The anatomy of a DQG certificate for H₂CCHCO, (11e, 10o)

The model geometry is planar Cs, with these bond lengths in Å: C1–O 1.16; C1–C2 1.34; C2–C3 1.41; C2–H1 1.10; C3–H2 1.08; C3–H3 1.09. Angles: O–C1–C2 180°, C1–C2–C3 127°, H1–C2–C3 120°, H2–C3–C2 120°, H3–C3–C2 122°. Dihedral: C1–C2–C3–H2 180°. H is the Coulomb Hamiltonian of 11 electrons in the 10 natural orbitals of a ²A″ CASSCF/cc-pVDZ solution, with 9 inner orbitals (9 a′) kept full. This finite model is defined by its integrals in double precision, and its lower bounds say nothing about the continuum.

Orbitals (Cs labels; main atomic weights):
1 (a′): σ(C2–H1, C3–H3); C3 2p 24%, H3 1s 22%, C2 2p 20%
2 (a″): π(C1–O); O 2p 53%, C1 2p 37%
3 (a′): σ(C2–H1, C3–H3); H1 1s 26%, C2 2p 22%, H3 1s 22%
4 (a″): π(C–C); C2 2p 51%, O 2p 27%
5 (a′): in-plane π(C1–O); O 2p 69%, C1 2p 28%
6 (a″): nonbonding π; C3 2p 71%, C1 2p 17%
7 (a″): π*(C–O, C–C); C1 2p 41%, C2 2p 36%
8 (a′): in-plane π*(C1–O); C1 2p 63%, O 2p 29%
9 (a′): σ*(C3–H3); H3 1s 42%, C3 2p 16%, H1 1s 15%
10 (a′): σ*(C2–H1); H1 1s 38%, C2 2p 23%, C2 2s 12%

The determinant Φ with occupations |2222210000⟩ and unpaired spins up lies at −190.1425 hartree. E is H's lowest doublet eigenvalue, in millihartree (mEh) from there, and −E will be called the correlation energy. Which spin and symmetry blocks of the D, Q and G conditions carry the lower bound, and which squares hold its slack?

Energy bounds are rounded outwards (lower ones down, upper ones up). The gaps and percentages that follow come from the printed numbers, except the channels' shares in Φ and Ψ, which are rounded to add up to 100%.

⟨H⟩ is linear in the one- and two-electron density matrices (the moments), so its minimum under conditions that every state obeys is a lower bound, here certified in interval arithmetic. The minimizing moments are called the optimum. With annihilators a, occupations n = a†a and their total N, ⟨B†B⟩ ≥ 0 for any linear combination B of monomials aa (D), a†a† (Q) or a†a (G). The moments are averaged over the doublet (Φ's and Ψ's below, too), and obey the sum rules ⟨S²⟩ = 3/4 and ⟨X(N − 11)⟩ = 0 for X = 1 or a†a. So the 11 electrons form 35/2 singlet and 75/2 triplet pairs, and the 9 holes 12 and 24. The singlet operators are P(p,q) = (a_p↑a_q↓ + a_q↑a_p↓)/√2, P(p,p) = a_p↑a_p↓ and C(p,q) = (a†_p↑a_q↑ + a†_p↓a_q↓)/√2, and the triplets are represented by R(p,q) = a_p↑a_q↑ and M(p,q) = a†_p↑a_q↓. Each condition thus splits into a singlet and a triplet channel, which are matrices with a row for each operator.

Full CI (13,840 ²A″ functions) gives a state Ψ with the leading weights |2222210000⟩ 0.908, |2221211000⟩ 0.019, |2222010200⟩ 0.017, |2220212000⟩ 0.0088, |2122111100⟩ 0.0079, |1212210011⟩ 0.0053 and occupations 1.981, 1.979, 1.979, 1.951, 1.944, 1.004, 0.065, 0.058, 0.020, 0.018. Ψ proves E ≤ −118.0 and is numerically exact, so a lower bound's gap to that is its own slack. DQG gives E ≥ −142.5 in 2.0 s, a gap of 24.5 mEh, or 21% of the correlation energy.

The multipliers found write H − L = Σ w B†B, with L the bound and w ≥ 0 in mEh, up to the sum rules and the spin average. So in Φ the squares add up to −L = 142.5 mEh. These are the largest, with the leading terms of each normalized B (all such details are uncertified).
block | terms of B that annihilate Φ | its other terms | w | ⟨B†B⟩ in Φ | product
G singlet A′ | 0.35 C(9,9) − 0.32 C(8,8) + 0.30 C(5,8) + … | −0.32 C(5,5) + 0.28 C(1,1) + 0.22 C(3,3) − 0.22 C(2,2) + 0.13 C(6,6) + … | 1571 | 0.015 | 23.6
G singlet A′ | 0.50 C(5,8) + 0.39 C(2,7) − 0.31 C(1,9) + … | −0.17 C(3,3) − 0.14 C(1,1) + 0.12 C(6,6) + 0.12 C(8,5) + 0.11 C(2,2) + … | 710 | 0.026 | 18.5
G singlet A′ | 0.58 C(1,9) − 0.42 C(3,9) − 0.33 C(3,10) + … | −0.12 C(6,6) + 0.07 C(8,5) + 0.07 C(7,6) + 0.06 C(9,1) − 0.06 C(6,4) + … | 765 | 0.022 | 16.8
G singlet A′ | 0.42 C(1,3) − 0.37 C(9,10) + 0.37 C(3,1) + … | −0.11 C(5,5) + 0.09 C(4,4) + 0.09 C(3,3) + 0.07 C(8,5) + 0.07 C(7,4) + … | 1244 | 0.012 | 14.9
That is 52% of the sum.

In Ψ they add up to the gap, and the bound would be exact if every B annihilated Ψ. These are the largest there.
block | terms of B that annihilate Φ | its other terms | w | ⟨B†B⟩ in Ψ | product
G singlet A′ | 0.35 C(9,9) − 0.32 C(8,8) + 0.30 C(5,8) + … | −0.32 C(5,5) + 0.28 C(1,1) + 0.22 C(3,3) − 0.22 C(2,2) + 0.13 C(6,6) + … | 1571 | 0.0015 | 2.36
G singlet A′ | 0.42 C(1,3) − 0.37 C(9,10) + 0.37 C(3,1) + … | −0.11 C(5,5) + 0.09 C(4,4) + 0.09 C(3,3) + 0.07 C(8,5) + 0.07 C(7,4) + … | 1244 | 0.0011 | 1.37
G singlet A′ | 0.50 C(5,8) + 0.39 C(2,7) − 0.31 C(1,9) + … | −0.17 C(3,3) − 0.14 C(1,1) + 0.12 C(6,6) + 0.12 C(8,5) + 0.11 C(2,2) + … | 710 | 0.0019 | 1.35
G triplet A′ | 0.60 M(7,7) − 0.35 M(4,6) + 0.29 M(9,9) + … | −0.05 M(7,6) + 0.02 M(8,5) + 0.01 M(6,4) − 0.01 M(6,6) + … | 133 | 0.0067 | 0.891
That is 24% of the sum.

Each channel's share of those two sums, over all its squares before rounding, and the bound without it:
channel | rows | in Φ | in Ψ | E ≥ without it | factor on the gap
D singlet | 55 | 5% | 5% | −145.7 | ×1.13
D triplet | 45 | < 1% | 2% | −142.7 | ×1.01
Q singlet | 55 | 13% | 11% | −155.5 | ×1.53
Q triplet | 45 | 1% | 5% | −146.6 | ×1.17
G singlet | 100 | 62% | 52% | −1148 | ×42.0
G triplet | 100 | 19% | 25% | −157.6 | ×1.62

Without the G singlet, the optimum violates G, for example on orbitals 6 [nonbonding π], 7 [π*(C–O, C–C)], 8 [in-plane π*(C1–O)] and 9 [σ*(C3–H3)]. Take B₁ = n₈↑, B₂ = n₉↓ and B₃ = a†₆↑a₇↑.
rounded mean of | Ψ | optimum
B₁†B₁ = n₈↑ | 0.029 | 0.500
B₂†B₂ = n₉↓ | 0.010 | 0.418
B₃†B₃ = (1−n₆↑)n₇↑ = n₇↑ − n₆↑n₇↑ | 0.021 | 0.144
B₁†B₂ = n₈↑n₉↓ | 0.000 | 0.381
B₁†B₃ = n₈↑a†₆↑a₇↑ | 0.002 | −0.192
B₂†B₃ = n₉↓a†₆↑a₇↑ | 0.000 | 0.139
For B = B₁ − B₂ + B₃, the last column gives ⟨B†B⟩ = 0.500 + 0.418 + 0.144 − 2×0.381 − 2×0.192 − 2×0.139 = −0.362, against 0.064 in Ψ.

Without the G triplet, the optimum violates G, for example on orbital 7 [π*(C–O, C–C)]. For B = a†₇↑a₇↓, B†B = (1−n₇↑)n₇↓ = n₇↓ − n₇↑n₇↓ has the mean 0.019 in Ψ, but −0.014 in that optimum.

Without the Q singlet, the optimum violates Q, for example on orbitals 4 [π(C–C)] and 6 [nonbonding π]. Take B₁ = a†₄↑a†₄↓ and B₂ = a†₆↑a†₆↓.
rounded mean of | Ψ | optimum
B₁†B₁ = (1−n₄↑)(1−n₄↓) = 1 − n₄↑ − n₄↓ + n₄↑n₄↓ | 0.009 | 0.021
B₂†B₂ = (1−n₆↑)(1−n₆↓) = 1 − n₆↑ − n₆↓ + n₆↑n₆↓ | 0.003 | 0.000
B₁†B₂ = a₄↓a₄↑a†₆↑a†₆↓ = a†₆↑a†₆↓a₄↓a₄↑ | 0.000 | −0.062
In the last column B₂ has a mean square of about zero, which by Cauchy–Schwarz leaves no room for such a cross term. For B = B₁ + B₂, ⟨B†B⟩ = 0.021 + 0.000 − 2×0.062 = −0.103, against 0.012 in Ψ.

Without the Q triplet, the optimum violates Q, for example on orbitals 5 [in-plane π(C1–O)] and 8 [in-plane π*(C1–O)]. For B = a†₅↑a†₈↑, B†B = (1−n₅↑)(1−n₈↑) = 1 − n₅↑ − n₈↑ + n₅↑n₈↑ has the mean 0.001 in Ψ, but −0.006 in that optimum.

Without the D singlet, the optimum violates D, for example on orbitals 6 [nonbonding π] and 8 [in-plane π*(C1–O)]. Take B₁ = a₆↓a₆↑ and B₂ = a₈↓a₈↑.
rounded mean of | Ψ | optimum
B₁†B₁ = n₆↑n₆↓ | 0.006 | 0.021
B₂†B₂ = n₈↑n₈↓ | 0.020 | 0.019
B₁†B₂ = a†₆↑a†₆↓a₈↓a₈↑ | 0.000 | −0.035
In the last column the cross term's size exceeds the Cauchy–Schwarz limit √(0.021×0.019) = 0.020. For B = B₁ + B₂, ⟨B†B⟩ = 0.021 + 0.019 − 2×0.035 = −0.030, against 0.026 in Ψ.

Dropping a single symmetry block of G gives these lower bounds, and factors on the gap.
symmetry | rows | singlet | triplet
A′ | 52 | −1144 (×41.9) | −157.4 (×1.61)
A″ | 48 | −145.9 (×1.14) | −142.6 (×1.00)